Necessary and sufficient conditions for the well r²e^(−r) + e^(−3r) to bind

In the continuum in three dimensions, H = −∇² − g v(r) (ħ = 1, mass ½), with v(r) = r²e^(−r) + e^(−3r). For angular momenta ℓ = 0, 1, 2, 4, 5, 7 and 12, bound the coupling at which the first bound state appears.

Bounds and their coefficients are rounded outwards (lower bounds down, sufficient couplings up). The table of lower bounds and the errors come from the printed numbers.

With t = ln r and λ = ℓ + ½, a sector binds exactly when some w(t), which stands for √r times the radial function, has ∫(w′² + λ²w²) dt < g∫q w² dt, where q = r²v. Hölder's inequality and the sharp Sobolev inequality on the line then require g^p I(p) ≥ C(2λ)^(2p−1), with I(p) = ∫q^p dt and C = p^p Γ(p)²/((p − 1)^(p−1) Γ(2p)) (Glaser–Martin–Grosse–Thirring). p = 1 is Bargmann's condition.

I(1) = ∫ [r³e^(−r) + r e^(−3r)] dr = 6 + 1/9 = 55/9 ≈ 6.11111, so g ≥ 18λ/55
I(5/4) = ∫ r^(3/2) (r²e^(−r) + e^(−3r))^(5/4) dr ≈ 7.94558, so g ≥ 0.49120λ^(6/5)
I(3/2) = ∫ r²(r²e^(−r) + e^(−3r))^(3/2) dr ≈ 10.6025, so g ≥ 0.52914λ^(4/3)
I(2) = ∫ [r⁷e^(−2r) + 2r⁵e^(−4r) + r³e^(−6r)] dr = 315/16 + 15/256 + 1/216 = 136517/6912 ≈ 19.7507, so g ≥ 0.51964λ^(3/2)
I(3) = ∫ [r¹¹e^(−3r) + 3r⁹e^(−5r) + 3r⁷e^(−7r) + r⁵e^(−9r)] dr = 492800/6561 + 217728/1953125 + 2160/823543 + 40/177147 ≈ 75.2248, so g ≥ 0.45742λ^(5/3)
I(4) = ∫ [r¹⁵e^(−4r) + 4r¹³e^(−6r) + 6r¹¹e^(−8r) + 4r⁹e^(−10r) + r⁷e^(−12r)] dr ≈ 304.788, so g ≥ 0.41066λ^(7/4)
I(6) = ∫ [r²³e^(−6r) + 6r²¹e^(−8r) + 15r¹⁹e^(−10r) + 20r¹⁷e^(−12r) + 15r¹⁵e^(−14r) + 6r¹³e^(−16r) + r¹¹e^(−18r)] dr ≈ 5460.05, so g ≥ 0.35554λ^(11/6)
p → ∞ is Hardy's bound. q peaks at r ≈ 4.00, where dq/dr = −r³(r − 4)e^(−r) − r(3r − 2)e^(−3r) vanishes, and q ≤ 4.689 gives g ≥ 0.21326λ².

The resulting lower bounds on g are:
ℓ | p = 1 | 5/4 | 3/2 | 2 | 3 | 4 | 6 | ∞
0 | 0.163 | 0.2138 | 0.2099 | 0.183 | 0.144 | 0.122 | 0.0997 | 0.0533
1 | 0.490 | 0.799 | 0.908 | 0.9546 | 0.899 | 0.834 | 0.747 | 0.479
2 | 0.818 | 1.47 | 1.79 | 2.054 | 2.106 | 2.041 | 1.90 | 1.33
4 | 1.47 | 2.98 | 3.93 | 4.96 | 5.61 | 5.7095 | 5.60 | 4.31
5 | 1.80 | 3.79 | 5.13 | 6.70 | 7.83 | 8.111 | 8.095 | 6.45
7 | 2.45 | 5.51 | 7.76 | 10.6 | 13.1 | 13.95 | 14.294 | 11.9
12 | 4.09 | 10.1 | 15.3 | 22.9 | 30.7 | 34.1 | 36.46 | 33.3

Martin's s-wave condition is g² ∫v dr ∫r²v dr ≥ 1. Here ∫v dr = 2 + 1/3 = 7/3 ≈ 2.33333 and ∫r²v dr = 24 + 2/27 = 650/27 ≈ 24.0741, so g ≥ 0.133.

Any trial w gives a sufficient coupling, the left side's integral over the right's. Calogero's has a kink at r = R, and the Sobolev optimizers are smooth.
ℓ = 0: √min(r/R, R/r) with R = 3.8 gives 1/4.1609, or 0.241. √sech(ln(r/3.6)) gives (3π/8)/5.40120, or 0.2182.
ℓ = 1: min(r/R, R/r)^(3/2) with R = 3.9 gives 3/2.4224, or 1.239. sech(3 ln(r/3.8)/2) gives 4/4.17341, or 0.95845.
ℓ = 2: min(r/R, R/r)^(5/2) with R = 3.9 gives 5/1.6614, or 3.01. sech²(5 ln(r/3.8)/4) gives 8/3.75974, or 2.1279.
ℓ = 4: min(r/R, R/r)^(9/2) with R = 4 gives 9/0.99652, or 9.04. sech³(3 ln(r/3.9)/2) gives (576/35)/2.87856, or 5.7172.
ℓ = 5: min(r/R, R/r)^(11/2) with R = 4 gives 11/0.82666, or 13.31. sech³(11 ln(r/3.9)/6) gives (704/35)/2.45937, or 8.179.
ℓ = 7: min(r/R, R/r)^(15/2) with R = 4 gives 15/0.61459, or 24.5. sech⁵(3 ln(r/3.9)/2) gives (2560/77)/2.32420, or 14.3047.
ℓ = 12: min(r/R, R/r)^(25/2) with R = 4 gives 25/0.37275, or 67.1. sech⁸(25 ln(r/4)/16) gives (163840/2431)/1.81366, or 37.161.

A validated node count gives the true thresholds, and relative errors are measured from the middle of its interval. The table has them for the better upper bound and for the best finite p above. Its last columns share out the latter's loss, unless that is negligible, between the two inequalities, in the true state (uncertified).
ℓ | between | upper bound's error | p | its error | Hölder's share | Sobolev's
0 | 0.21554 and 0.21555 | 1.2% | 5/4 | 0.81% | 74% | 26%
1 | 0.957634 and 0.957635 | 0.085% | 2 | 0.32% | 82% | 18%
2 | 2.11944 and 2.11945 | 0.40% | 3 | 0.63% | 64% | 36%
4 | 5.71498 and 5.71499 | 0.039% | 4 | 0.096% | 75% | 25%
5 | 8.1509 and 8.1510 | 0.34% | 4 | 0.49% | 57% | 43%
7 | 14.30123 and 14.30124 | 0.024% | 6 | 0.051% | 70% | 30%
12 | 37.1383 and 37.1384 | 0.061% | 6 | 1.8% | 53% | 47%